Umbrella motion of phosphole

Let x measure the pyramidal distortion at P in phosphole (SMILES c1cc[pH]c1), as mass-weighted distance from planarity along a relaxed path, in units of 1.7 √u Å. In cm⁻¹, on the whole line,

H = −5.83 d²/dx² + V, V = −8001x² + 3608x⁴.

V was fitted to MP2/def2-TZVP energies for |x| ≤ 1.2 (rms error 100 cm⁻¹); the rounded numbers define H. Bound the lowest even and odd levels, E₀ and E₁, and their difference δ. All claims are about this model, not about experiment.

Bounds, including derived ones and any figure marked "at most", are rounded outwards (lower ones down, upper ones up). Ratios and the percentage come from the printed numbers.

V has minima of −4435.7 at x = ±1.053, with harmonic quantum 610.9. A tangent to V as a function of x² is an oscillator that lies under it:

V ≈ −4437 + 1.1832x² + 3608(x² − 1.10895)².

Dropping the last term gives E₀ ≥ −4435, from −4437.0 + √(5.83·1.1832). That falls short of the best upper bound below by 99.8% of the zero-point energy, 302.8. The tangent at x² = 1.1103 gives E₁ ≥ −4424, from −4447.8 + 3√(5.83·10.9248).

Bazley and Fox keep part of what was dropped: R² ≥ RPR for any projector P. For that take

V = −9236.48 + 3544.6x² + 3608(x² − 1.6)².

Its oscillator has states |n⟩ at −9236.48 + 143.753(2n + 1), and R = x² − 1.6 has ⟨n|R|n⟩ = 0.02028(2n + 1) − 1.6 and ⟨n + 2|R|n⟩ = 0.02028√((n + 1)(n + 2)). The rest of V is 3608R². With P on the first N states of a given parity, only finitely many levels move. For N = 1, R|0⟩ = −1.58|0⟩ + 0.02868|2⟩, so the even block is

[−88.9, −163.4; −163.4, −8514.7],

with lowest eigenvalue at least −8518; the first unmoved even level is −7943. The smaller of the two bounds E₀, and is still below the tangent bound. Upper ends in the table are Ritz values in the same N + 1 states.

The width, and δ, are taken from the bounds on E₀ and E₁ before rounding.

N | E₀ | width of E₀ | δ | time
1 | [−8518, −593] | 7900 | ≤ 7600 | 10 ms
8 | [−4590, −4024] | 570 | ≤ 520 | 20 ms
16 | [−4132.9467, −4132.9433] | 0.0033 | ≤ 0.0031 | 30 ms
24 | [−4132.943908, −4132.943907] | 2.2×10⁻⁸ | ≤ 1.9×10⁻⁸ | 40 ms
32 | [−4132.943908, −4132.943907] | 7.9×10⁻¹⁴ | [0.5×10⁻¹³, 2.4×10⁻¹³] | 60 ms
40 | [−4132.943908, −4132.943907] | 9.1×10⁻¹⁹ | [1.55361×10⁻¹³, 1.55364×10⁻¹³] | 70 ms

The two brackets separate at N = 32. At N = 16 the lower bound on E₀ is off by at most 0.0028 and the upper one by at most 0.00061. The last row also gives E₂ in [−3538.5873, −3538.5872] and E₃ in [−3538.5873, −3538.5872]. Since E₀ < V(0) = 0, the ground state of phosphole dips at planarity; the higher eigenvalues of the last row's matrices show that exactly 18 levels lie below the barrier. The splitting is 0.0046576 to 0.0046577 Hz. The semiclassical estimate 610.9·exp(−34.796)/√(eπ) = 1.62×10⁻¹³, with the barrier integral at the harmonic level, is 1.04 times δ.

With the same V and other masses, and R chosen afresh for each:

change | kinetic coefficient | N | E₀ | δ | lower end/1.55361×10⁻¹³
D for H on P | 3.67 | 54 | [−4195.05, −4195.04] | [5.8110×10⁻¹⁸, 5.8111×10⁻¹⁸] | 3.74×10⁻⁵
T for H on P | 2.77 | 63 | [−4226.43, −4226.42] | [3.4120×10⁻²¹, 3.4121×10⁻²¹] | 2.20×10⁻⁸

Gaps and ratios use the printed bounds unless stated. Intermediate decimals and uncertified values are each rounded from full precision. The final bounds are the row N = 40, and the worked block is the row N = 1.